Weighted clusters for the spin-1/2 J–Q model on the pendant-spin dice lattice, J = (1, 1, 1), Q = 0.5

Spins 1/2 sit on the infinite dice lattice with one extra site hanging from every site. Its 2D cell has six sites (A, B1, B2, C1, C2, D), and B1(1,0) is B1 shifted by (1,0) cells. Each cell's nine bonds form three symmetry classes:
class 1, J₁ = 1: A–B1, A–B1(1,0), A–B1(0,1), A–B2, A–B2(−1,0), A–B2(0,−1) (making a connected net)
class 2, J₂ = 1: B1–C2, B2–C1 (to the pendant sites, making dimers)
class 3, J₃ = 1: A–D (to the pendant sites, making dimers)
H = Σ J Sᵢ·Sⱼ − Q Σ R counts each bond once, with Q = 0.5 and ħ = 1. Each cell has a term R on the rings A–B1(0,1)–A(0,1)–B2, A–B1(1,0)–A(1,−1)–B2(0,−1) and A–B1(1,0)–A(1,0)–B2. On a ring 1–2–3–4, R = Π₁₂Π₃₄ + Π₁₄Π₂₃, with the singlet projector Πᵢⱼ = 1/4 − Sᵢ·Sⱼ. Bound the ground-state energy per site, e.

Bounds are rounded outwards (lower ones down, upper ones up). Unless stated otherwise, gaps and percentages come from the printed numbers.

Let c₁, c₂, c₃ be the means of ⟨S·S⟩ over each class and r that of ⟨R⟩ over the rings. Then e = c₁ + (1/3)c₂ + (1/6)c₃ − 0.25 r. One bond has S·S = −3/4, 1/4 at total spin 0, 1, with levels −0.75, 0.25. R lies between 0 and 3/2. Term by term, e ≥ −2 × 0.75 = −1.5000.

Any state bounds e from above. These repeat a unit along the given cell vectors, perhaps with commuting or disjoint gates on top, so that interval arithmetic can evaluate them on the infinite lattice.
optimized unit | repeated by | e ≤
six unentangled spins | (1,0) (0,1) | −0.5 + 10⁻⁶
one 12-site cluster | (1,0) (1,−2) | −0.5946
one 16-site and two 1-site clusters joined by three 4-site and one 2-site gate | (1,1) (1,−2) | −0.6301

For Anderson's cluster bound, spread one cell's total couplings, 6 for c₁, 2 for c₂, 1 for c₃ and −1.5 for r, over the matching terms in a cluster, to make an operator W. Averaged over its symmetry copies, ⟨W⟩ = 6e in the ground state, so e ≥ λ/6 for its lowest eigenvalue λ. The weights can be tuned, and other terms added with weights that cancel over equivalent places, since neither changes that average. These are five of 32 clusters tried with tuned weights, each the best trade-off of bound and simplicity in its size range, except IV, picked as a weaker contrast:
I, a class-1 bond with seven of its nine neighbours: A, B1, C2, D, B2, B2(−1,0), B2(0,−1), A(−1,0), A(0,−1)
II, A with its seven neighbours and three further sites: A, B1, B2(−1,0), B2(0,−1), B2, B1(1,0), B1(0,1), D, C2, A(−1,0), A(0,−1)
III, a class-1 bond with its nine neighbours and two further sites: A, B1, C2, D, B2, B2(−1,0), B2(0,−1), A(−1,0), A(0,−1), B1(1,0), B1(0,1), C2(1,0), C2(0,1)
IV, B1 with three of its four neighbours and nine further sites: B1, A, A(−1,0), A(0,−1), B2(−1,0), B2(0,−1), B2(−1,−1), D, D(−1,0), D(0,−1), C1(−1,0), C1(0,−1), C1(−1,−1)
V, a class-1 bond with its nine neighbours and three further sites: A, B1, C2, D, B2, B2(−1,0), B2(0,−1), A(−1,0), A(0,−1), B2(−1,−1), B1(1,0), B1(0,1), C1(−1,0), C1(0,−1)

The table has certified lower bounds on e, with the number of free weights in brackets. The gap is from a row's best bound to the best trial state's energy, relative to 0.5989, that state's depth below the infinite-temperature energy −0.03125.
cluster | sites | bonds by class | equal weights | tuned weights | added pair terms | added four-site terms | gap | seconds
I | 9 | 8+1+1 | −0.8420 | −0.7505 (4) | −0.7475 (9) | −0.7454 (37) | 19% | 0.6
II | 11 | 10+1+1 | −0.8009 | −0.7100 (5) | −0.6878 (18) | not run | 9.6% | 0.5
III | 13 | 10+3+1 | −0.8568 | −0.7028 (6) | −0.6860 (27) | not run | 9.3% | 3
IV | 13 | 9+3+3 | −0.7992 | −0.7937 (1) | −0.7922 (2) | −0.7896 (10) | 27% | 2
V | 14 | 12+3+1 | −0.7689 | −0.7004 (8) | −0.6802 (34) | not run | 8.4% | 6
On V, tuned weights close 49% of the gap from −0.7689 and added pair terms 15%. The 11 sites of II beat the 13 of IV by 0.1018.

Number the sites of V from 1 to 14. Each row's terms share its weight evenly.
for | terms | equal weight | mean in a ground state of that W | tuned weight
c₁ | 1–2 | 0.5 | −0.262 | 1.18
c₁ | 1–5 | 0.5 | −0.264 | 1.14
c₁ | 1–6, 1–7 | 1 | −0.265 | 2
c₁ | 1–11, 1–12 | 1 | −0.264 | 2.27
c₁ | 2–8, 2–9 | 1 | −0.409 | 0.14
c₁ | 6–8, 7–9 | 1 | −0.267 | −0.53
c₁ | 8–10, 9–10 | 1 | −0.461 | −0.2
c₂ | 2–3 | 2/3 | −0.281 | 1.27
c₂ | 6–13, 7–14 | 4/3 | −0.569 | 0.73
c₃ | 1–4 | 1 | −0.415 | 1
r | 8–2–1–6, 9–2–1–7 | −1 | 0.721 | −1.28
r | 8–2–9–10 | −0.5 | 1.201 | −0.22
Equal weights let c₁ be −0.461 on 8–10 but −0.262 on the equivalent 1–2. Tuning gives these two terms the weights −0.10 and 1.2, and both means become −0.308 in a mixture of the tuned W's lowest states. For total Sᶻ = 0, 1, 2, 3, 4, W's lowest levels are −4.2024, −4.2024, −4.1106, −3.9810, −3.7451, and no other sector goes below the least of them. With these rounded weights, interval Cholesky factorization proves W ≥ −4.2025, so e ≥ −0.7005. The table's −0.7004 comes from a separate certificate, with the weights tuned to seven decimals.

That optimum still tells apart operators that the lattice makes equivalent. Added terms equalize the sets (a), (b) and (c) in turn, each the best of up to four tried, using ten of the 26 further free weights.
set | added terms | mean just before its turn | weight
(a) | S·S on 2–6, 2–7 | 0.176 | 0.11
(a) | S·S on 2–10 | 0.158 | −1.5
(a) | S·S on 5–11, 5–12 | 0.250 | 0.7
(a) | S·S on 6–12, 7–11 | 0.224 | 0.69
(b) | S·S on 2–13, 2–14 | −0.189 | 0.43
(b) | S·S on 3–6, 3–7 | −0.230 | −0.06
(b) | S·S on 3–10 | −0.252 | −0.41
(b) | S·S on 11–14, 12–13 | −0.201 | 0.04
(c) | S·S on 2–11, 2–12 | 0.206 | −0.18
(c) | S·S on 5–6, 5–7 | 0.226 | 0.21
(c) | S·S on 6–7 | 0.206 | −0.28
(c) | S·S on 6–10, 7–10 | 0.211 | −0.04
(c) | S·S on 11–12 | 0.247 | 0.29
The twelve earlier weights are now 1.21, 1.32, 1.84, 2.55, 0.22, −0.7, −0.44, 1.5, 0.5, 1, −1.31, −0.19. With this rounding, W ≥ −4.1108, so e ≥ −0.6852, a gain of 0.0153. With unrounded weights, the three steps bring 68%, 19% and 13% of the gain. The table's −0.6802 comes from a separate certificate, with all 34 free weights tuned to seven decimals.

The best lower bound is the table's entry for V with added pair terms, whose certificate isn't printed. So −0.6802 ≤ e ≤ −0.6301, which is 0.1301 to 0.1802 below the unentangled state's −0.5. Diagonalizing 18 sites with periods (1,1) (1,−2) gives an uncertified −0.6687.
uncertified mean | optimum of cluster V | best trial state | difference × coefficient in e
c₁ | −0.3039 | −0.2860 | 0.0179
c₂ | −0.4729 | −0.4206 | 0.0174
c₃ | −0.2898 | −0.3079 | −0.0030
r | 0.6811 | 0.6108 | 0.0176
The last column adds up to 0.0499, which differs from cluster V's gap of 0.0501 owing to rounding.

Retuning cluster III, without added terms, at other values of Q gives these bounds, beside its uncertified means:
Q | e ≥ | c₁ | c₂ | c₃ | r
−0.1 | −0.5084 | −0.27 | −0.57 | −0.43 | 0.54
0.1 | −0.5668 | −0.30 | −0.54 | −0.36 | 0.63
0.3 | −0.6325 | −0.31 | −0.52 | −0.32 | 0.68
0.7 | −0.7761 | −0.31 | −0.49 | −0.26 | 0.74
0.9 | −0.8515 | −0.31 | −0.48 | −0.24 | 0.76
1.3 | −1.0072 | −0.30 | −0.45 | −0.22 | 0.79
Used as a trial state at another Q, the original ground state has energy e + (−0.5 r)(Q − 0.5), which can't be below that row's bound. Since e ≤ −0.6301, Q = 1.3 gives r ≤ (−1.0072 + 0.6301)/(−0.4) ≤ 0.943 and Q = −0.1 gives r ≥ (−0.5084 + 0.6301)/0.3 ≥ 0.405.